Building Bazley's bound for ¹A′, ³A′ and ³A″ in LiHe₂⁵⁺ (isosceles triangle with apex angle 120°, R = 1 bohr)

Two electrons move in the continuum around fixed nuclei: Li and He(2) are each a distance R from He(1), at an angle of 120°, where R = 1. In atomic units Ĥ = h₁ + h₂ + 1/r₁₂, with h = −∇²/2 − 3/r_Li − 2/r_He(1) − 2/r_He(2). Energies omit the nuclear repulsion, 4/1 + 6/1 + 6/1.732 ≈ 13.464. The point group is Cs, with Li at (0.76, 0, 0), He(1) at (−0.19, −0.33, 0) and He(2) at (−0.94, 0.33, 0). In each of the sectors ¹A′ (totally symmetric), ³A′ and ³A″ (transforming like z), the levels are E₀ ≤ E₁ ≤ …, with each multiplet counted once. Which configurations carry the lower bound on E₀?

Bounds are rounded outwards (lower ones down, upper ones up). Gaps and percentages come from the printed numbers.

The states of h below −1.19 are counted by the eigenvalues above 1 of its Birman–Schwinger kernel. Expanding that in 1950 Sturmians, with a bound on the rest, shows that eigenvalue number 30 is at most 0.977, so there are only 29: 19×a′ + 10×a″. Gaussian orbitals |i⟩ approximate those, and 8×a′ + 4×a″ more, marked °, allow for correlation. Bounds on their residuals prove h ≥ Σ eᵢ|i⟩⟨i| − 1.19(1 − P), where P projects on all 41. These are the main ones used below, with their radius about the centre of charge, their mean inverse distance from each kind of centre (which shows where they sit) and their e:

orbital | √⟨r²⟩ | ⟨1/r_Li⟩ | ⟨1/r_He(1)⟩ | ⟨1/r_He(2)⟩ | e
1a′ | 0.807 | 2.52 | 1.44 | 0.73 | −7.997
2a′ | 0.940 | 1.41 | 1.63 | 1.44 | −6.263
3a′ | 1.14 | 0.88 | 1.45 | 1.53 | −4.635
1a″ | 1.25 | 0.90 | 0.96 | 0.72 | −3.858
4a′ | 1.4 | 0.94 | 0.92 | 0.91 | −3.575
5a′ | 1.8 | 0.86 | 0.68 | 0.58 | −3.066
2a″ | 1.7 | 0.72 | 0.69 | 0.72 | −2.656
7a′ | 2.1 | 0.68 | 0.64 | 0.59 | −2.546
4a″ | 2.6 | 0.50 | 0.53 | 0.44 | −2.005
12a′ | 3.1 | 0.47 | 0.42 | 0.40 | −1.663
10a″ | 4.4 | 0.31 | 0.33 | 0.29 | −1.219
22a′° | 2.0 | 1.28 | 0.95 | 1.03 | −0.669
26a′° | 2.1 | 1.79 | 0.84 | 0.93 | −0.333
14a″° | 2.3 | 0.93 | 1.06 | 0.64 | −0.226

Without repulsion a configuration has its bare energy, the sum of its e. A state with an electron outside P is only known to lie above −7.997 − 1.19 = −9.187, a ceiling on every bound from these orbitals. Bazley's projection restores part of the repulsion: by Cauchy–Schwarz, 1/r₁₂ is at least the operator that is (Q r₁₂ Q)⁻¹ on a set Q of configurations and 0 elsewhere, so that replacement lowers every level. A bound is set either by an eigenvalue of the matrix inside Q or by something left outside. Q starts from the lowest configuration. Each later step adds the lowest one outside if that holds the bound down, and otherwise the one that gains most at that step. The first few give a certificate: with their bare energies D on a diagonal and a rounded matrix M ≥ Q r₁₂ Q, completing squares in D + M⁻¹ − x leaves as many negative ones as there are eigenvalues below x. That is done with the exact M⁻¹ and shown rounded, without terms under 0.0005, and rounding M and x can leave it a little below the table's row for the same configurations. The conclusions use each table's last row, and not these short certificates.

¹A′ has 27·28/2 (a′⊗a′) + 14·15/2 (a″⊗a″) = 483 configurations. From above, 256 correlated Gaussians give −14.5330, which leaves 1.4610 to recover from bare (1a′)².

added to Q | its bare energy | bound set by | E₀ ≥ | recovered
(1a′)² | −7.997 − 7.997 = −15.994 | Q's matrix | −14.812 | 80.9%
(2a′)² | −6.263 − 6.263 = −12.526 | Q's matrix | −14.780 | 83.1%
1a′ 5a′ | −7.997 − 3.066 = −11.063 | Q's matrix | −14.758 | 84.6%
1a′ 2a′ | −7.997 − 6.263 = −14.260 | Q's matrix | −14.743 | 85.6%
1a′ 22a′° | −7.997 − 0.669 = −8.666 | Q's matrix | −14.736 | 86.1%
1a′ 12a′ | −7.997 − 1.663 = −9.660 | Q's matrix | −14.728 | 86.7%
1a′ 26a′° | −7.997 − 0.333 = −8.330 | Q's matrix | −14.720 | 87.2%
all 483 |  | Q's matrix | −14.624 | 93.8%

For the first three, with x = −14.761:

rows of M | rows of M⁻¹, to four decimals | diagonal of D + M⁻¹ − x
0.847  −0.188  −0.166 | 1.2506  0.2049  0.1251 | 0.0176
−0.188  1.161  −0.022 | 0.2049  0.8951  0.0317 | 3.1301
−0.166  −0.022  1.696 | 0.1251  0.0317  0.6023 | 4.3003

The quadratic form is about 4.300(v₃ + 0.029v₁ + 0.007v₂)² + 3.130(v₂ + 0.065v₁)² + 0.0007v₁². Outside Q nothing is below 1a′ 2a′ at −14.260, so E₀ ≥ −14.761, against the table's −14.758.

³A′ has 27·26/2 (a′⊗a′) + 14·13/2 (a″⊗a″) = 442 configurations. From above, 256 correlated Gaussians give −13.4383, which leaves 0.8217 to recover from bare 1a′ 2a′.

added to Q | its bare energy | bound set by | E₀ ≥ | recovered
1a′ 2a′ | −7.997 − 6.263 = −14.260 | Q's matrix | −13.540 | 87.6%
2a′ 4a′ | −6.263 − 3.575 = −9.838 | Q's matrix | −13.529 | 89.0%
2a′ 3a′ | −6.263 − 4.635 = −10.898 | Q's matrix | −13.521 | 89.9%
1a′ 3a′ | −7.997 − 4.635 = −12.632 | Q's matrix | −13.515 | 90.7%
1a′ 4a′ | −7.997 − 3.575 = −11.572 | Q's matrix | −13.510 | 91.3%
1a′ 7a′ | −7.997 − 2.546 = −10.543 | Q's matrix | −13.507 | 91.6%
1a′ 26a′° | −7.997 − 0.333 = −8.330 | Q's matrix | −13.505 | 91.9%
all 442 |  | Q's matrix | −13.471 | 96.0%

For the first three, with x = −13.522:

rows of M | rows of M⁻¹, to four decimals | diagonal of D + M⁻¹ − x
1.388  −0.192  −0.173 | 0.7429  0.0864  0.0843 | 0.0049
−0.192  1.600  0.053 | 0.0864  0.6358  −0.0128 | 4.3198
−0.173  0.053  1.470 | 0.0843  −0.0128  0.6907 | 3.3147

The quadratic form is about 4.320(v₂ + 0.020v₁ − 0.003v₃)² + 3.315(v₃ + 0.026v₁)² + 0.0010v₁². Outside Q nothing is below 1a′ 3a′ at −12.632, so E₀ ≥ −13.522, against the table's −13.521.

³A″ has 27·14 (a′⊗a″) = 378 configurations. From above, 256 correlated Gaussians give −11.0577, which leaves 0.7973 to recover from bare 1a′ 1a″.

added to Q | its bare energy | bound set by | E₀ ≥ | recovered
1a′ 1a″ | −7.997 − 3.858 = −11.855 | Q's matrix | −11.152 | 88.2%
1a′ 4a″ | −7.997 − 2.005 = −10.002 | Q's matrix | −11.139 | 89.8%
1a″ 5a′ | −3.858 − 3.066 = −6.924 | Q's matrix | −11.132 | 90.7%
2a′ 2a″ | −6.263 − 2.656 = −8.919 | Q's matrix | −11.125 | 91.6%
1a′ 14a″° | −7.997 − 0.226 = −8.223 | Q's matrix | −11.121 | 92.1%
1a′ 10a″ | −7.997 − 1.219 = −9.216 | Q's matrix | −11.114 | 92.9%
1a′ 2a″ | −7.997 − 2.656 = −10.653 | Q's matrix | −11.111 | 93.3%
all 378 |  | Q's matrix | −11.079 | 97.3%

For the first three, with x = −11.132:

rows of M | rows of M⁻¹, to four decimals | diagonal of D + M⁻¹ − x
1.422  −0.301  −0.186 | 0.7291  0.0854  0.0595 | 0.0061
−0.301  2.526  0.064 | 0.0854  0.4062  −0.0046 | 1.5362
−0.186  0.064  2.186 | 0.0595  −0.0046  0.4627 | 4.6707

The quadratic form is about 4.671(v₃ + 0.013v₁ − 0.001v₂)² + 1.536(v₂ + 0.056v₁)² + 0.0006v₁². Outside Q nothing is below 1a′ 2a″ at −10.653, so E₀ ≥ −11.132.

Taking out of the full Q every configuration with an orbital of one symmetry lowers the bounds by:

orbitals | ¹A′ | ³A′ | ³A″
a′ | 1.370 (to bare (1a′)²) | 0.789 (to bare 1a′ 2a′) | 0.776 (to bare 1a′ 1a″)
a″ | 0.017 | 0.002 | 0.776 (to bare 1a′ 1a″)

The full bounds took 33 s. In the vector that attains each (uncertified), the slack comes from the projected repulsion and from replacing h by e. Those two parts reach from the unrounded bound up to that vector's own true energy, and so need not add up to the gap to the Gaussians' upper bound. That gap is also given relative to the ionization energy (the ion's ground energy, from a separate trial function, less this level's upper bound: −7.986 + 14.533 = 6.547 for ¹A′, −7.986 + 13.438 = 5.452 for ³A′, −7.986 + 11.057 = 3.071 for ³A″).

sector | leading weights | true − projected repulsion | ⟨h₁ + h₂⟩ − bare | gap
¹A′ | (1a′)² 0.957, 1a′ 2a′ 0.030, (2a′)² 0.0065 | 1.3371 − 1.2611 = 0.0760 | 0.0250 | 0.0910 (1.4%)
³A′ | 1a′ 2a′ 0.992, 1a′ 3a′ 0.0041, 1a′ 4a′ 0.00098 | 0.7762 − 0.7690 = 0.0072 | 0.0258 | 0.0327 (0.60%)
³A″ | 1a′ 1a″ 0.984, 1a′ 4a″ 0.0062, 1a′ 2a″ 0.0060 | 0.7537 − 0.7447 = 0.0090 | 0.0138 | 0.0213 (0.69%)